Weighted cluster bounds for the attractive Hubbard model on the diamond chain at n = 1

Spin-½ electrons move on an infinite one-dimensional lattice with sites A, B and C in each cell. Each cell's bonds, with the far end's cell offset in brackets, are A–B, A–C, B–A(1), C–A(1). Coordination numbers are 4 for A, and 2 for B and C.

  H = −Σ_bonds t T_ij + Σ_sites (U/2) q_i²,

with T_ij = Σ_σ (c†_iσ c_jσ + h.c.) and q_i = n_i − 1. Here t = 1 and U = −4. There is n = 1 electron per site, and e is the ground-state energy per site. How well do clusters of 2 to 8 sites, and stars, bound e from below?

Bounds are rounded outwards (lower ones down, upper ones up), and levels are rounded down unless marked “about”. Unless stated otherwise, gaps and percentages come from the printed numbers.

Single bonds. Sharing each site's terms equally among its bonds writes H as a sum of two-site operators h.
  4 per cell (1 = A, 2 = B): h = −T_12 − 0.5 q_1² − q_2². Its covalent and even ionic singlets form [[0, −2], [−2, −1.5]]. With N = 0 to 4 electrons the lowest levels are −1.5, −0.75 − 0.25√17 ≥ −1.7808, −0.75 − 0.25√73 ≥ −2.8861, −0.75 − 0.25√17 ≥ −1.7808 and −1.5.
The minima add, so e ≥ 4 × (−2.8861)/3 ≥ −3.8482.

Stars. Give each site its own terms and half of each of its bonds. Its neighbours then enter through a single orbital 2, with hopping ½√(Σt²).
  A: Σt² = 4 × 1², so h = −T_12 − 2 q_1², with lowest levels −2, −1 − √2 ≥ −2.4143, −1 − √5 ≥ −3.2361, −1 − √2 ≥ −2.4143 and −2 for N = 0 to 4.
  B and C: Σt² = 2 × 1², so h = −√0.5 T_12 − 2 q_1², with lowest levels −2, −1 − 0.5√6 ≥ −2.2248, −1 − √3 ≥ −2.7321, −1 − 0.5√6 ≥ −2.2248 and −2 for N = 0 to 4.
So e ≥ [−3.2361 + 2 × (−2.7321)]/3 = −2.9001.

Upper bounds come from trial states. Uncorrelated sites, filled at random so as to minimize just the on-site terms, have energy −2. A BCS state (on-site pair amplitudes up to 0.41) gives e ≤ −2.5634. Matrix-product states of bond dimension 16, 40 and 100 give e ≤ −2.5929, −2.6132 and −2.6158. A gap is the distance from a lower bound to −2.6158, relative to the energy −2 + 2.6158 = 0.6158 gained over the uncorrelated sites.

Anderson's clusters. Averaging a ground state over the lattice's symmetries keeps its energy and gives equivalent terms equal means. The equivalent sites are B ~ C. So if a cluster operator h has the same total coefficient, for each type of term, as one cell of H, then 3e = ⟨h⟩, which is at least the lowest level λ of h over all sectors of particle number and Sᶻ. Particle–hole symmetry makes a chemical potential unnecessary. A cluster's means refer to the lowest state of h, or to a mixture if there are several. The table gives the lower bound on e when each total is shared equally, and when the shares are optimized. Sites are named by position, so B1 is site B of cell 1.
row | sites | shape | bonds | largest sector | equal weights | optimized | gap | seconds
(a) | A0 B0 C0 | path | 2 | 9 | −3.2134 | −3.2134 | 97% | <0.1
(b) | A0 B0 A1 | path | 2 | 9 | −3.1475 | −3.1475 | 86% | <0.1
(c) | A0 B0 C0 A1 | 4-ring | 4 | 36 | −2.8082 | −2.8082 | 31% | <0.1
(d) | A0 B0 C0 A1 B1 | 4-ring, one dangling site | 5 | 100 | −2.8385 | −2.7572 | 23% | 0.1
(e) | A0 B0 C0 A1 B1 C1 | 4-ring, two dangling sites | 6 | 400 | −2.7931 | −2.7108 | 15% | 0.3
(f) | A0 B0 C0 A1 B1 C1 A2 | two 4-rings | 8 | 1225 | −2.7260 | −2.6594 | 7.1% | 0.6
(g) | A0 B0 C0 A1 B1 C1 A2 B2 | two 4-rings, one dangling site | 9 | 4900 | −2.7360 | −2.6588 | 7.0% | 5
With equal weights (d) and (g) each lose to some smaller cluster. Optimized, (e) with 6 sites beats every equal-weight row.

Number the sites as listed, from 1. Row (d) has bonds 12 13 24 34 45. Its optimized weights round to
  h = −1.62(T_12 + T_13)/2 − 2.09(T_24 + T_34)/2 − 0.29 T_45 − 0.45 q_1² − 1.55 q_4² − 4.05(q_2² + q_3²)/2 + 0.05 q_5².
With 0, 1, 2, … electrons the lowest levels are about −6.00, −6.51, −7.99, −8.09, −8.272, −8.273, −8.272, −8.09, −7.99, −6.51, −6.00. The proved minimum gives e ≥ −8.2733/3 ≥ −2.7578. A separate certificate, not shown, has less rounded coefficients, and its own minimum over all particle numbers gives −2.7572.

Row (e) has bonds 12 13 24 34 45 46. Its optimized weights round to
  h = −1.13(T_12 + T_13)/2 − 2.01(T_24 + T_34)/2 − 0.86(T_45 + T_46)/2 − 0.15 q_1² − 1.85 q_4² − 3.61(q_2² + q_3²)/2 − 0.39(q_5² + q_6²)/2.
The levels are about −6.00, −6.44, −7.78, −7.85, −8.132, −8.01, −8.132, −8.01, −8.132, −7.85, −7.78, −6.44, −6.00. The proved minimum gives e ≥ −8.1324/3 = −2.7108.

Row (g) has bonds 12 13 24 34 45 46 57 67 78. In its certificate, h is the sum over rows of the coefficient times the average of the operators.
operators | equal share | mean at equal shares (uncertified) | optimized coefficient, rounded
T_ij, total −4:
  T_12, T_13 | 2/9 | 0.98 | −0.53
  T_24, T_34 | 2/9 | 0.66 | −1.4
  T_45, T_46 | 2/9 | 0.87 | −1.44
  T_57, T_67 | 2/9 | 0.71 | −0.6
  T_78 | 1/9 | 1.27 | −0.03
q_i² on A, total −2:
  q_1² | 1/3 | 0.78 | 0.07
  q_4² | 1/3 | 0.71 | −2.05
  q_7² | 1/3 | 0.73 | −0.02
q_i² on B and C, total −4:
  q_2², q_3² | 2/5 | 0.82 | −1.94
  q_5², q_6² | 2/5 | 0.83 | −2.04
  q_8² | 1/5 | 0.83 | −0.02
The levels are about −6.00, −6.35, −7.49, −7.69, −7.92, −7.956, −7.977, −7.962, −7.977, −7.962, −7.977, −7.956, −7.92, −7.69, −7.49, −6.35, −6.00. The proved minimum gives e ≥ −7.9769/3 ≥ −2.6590. A separate certificate with less rounded coefficients gives −2.6588. Equal weights let ⟨T_78⟩ exceed ⟨T_24⟩ by 0.61, and the optimum brings both to about 0.79.

Reweighting (g) gains 0.0772, or 64% of its gap at equal weights. By the unrounded bounds of separate runs, reweighting only T_ij gives 25% of that gain and only q_i² gives 5%.

The gap 0.0430 of (g) splits among the terms of H by the difference of their uncertified means:
term | coefficient per site | mean in the bound | in the best trial state | part of the gap
T_ij | −4/3 | 0.7918 | 0.7389 | 0.071
q_i² on A | −2/3 | 0.7405 | 0.7447 | −0.003
q_i² on B and C | −4/3 | 0.8321 | 0.8506 | −0.025

Result: −2.6588 ≤ e ≤ −2.6158, a gap of 7.0%. The lower bound comes from the separate certificate for row (g). The best mean-field energy found, −2.5634, is too high by 0.0524 to 0.0954.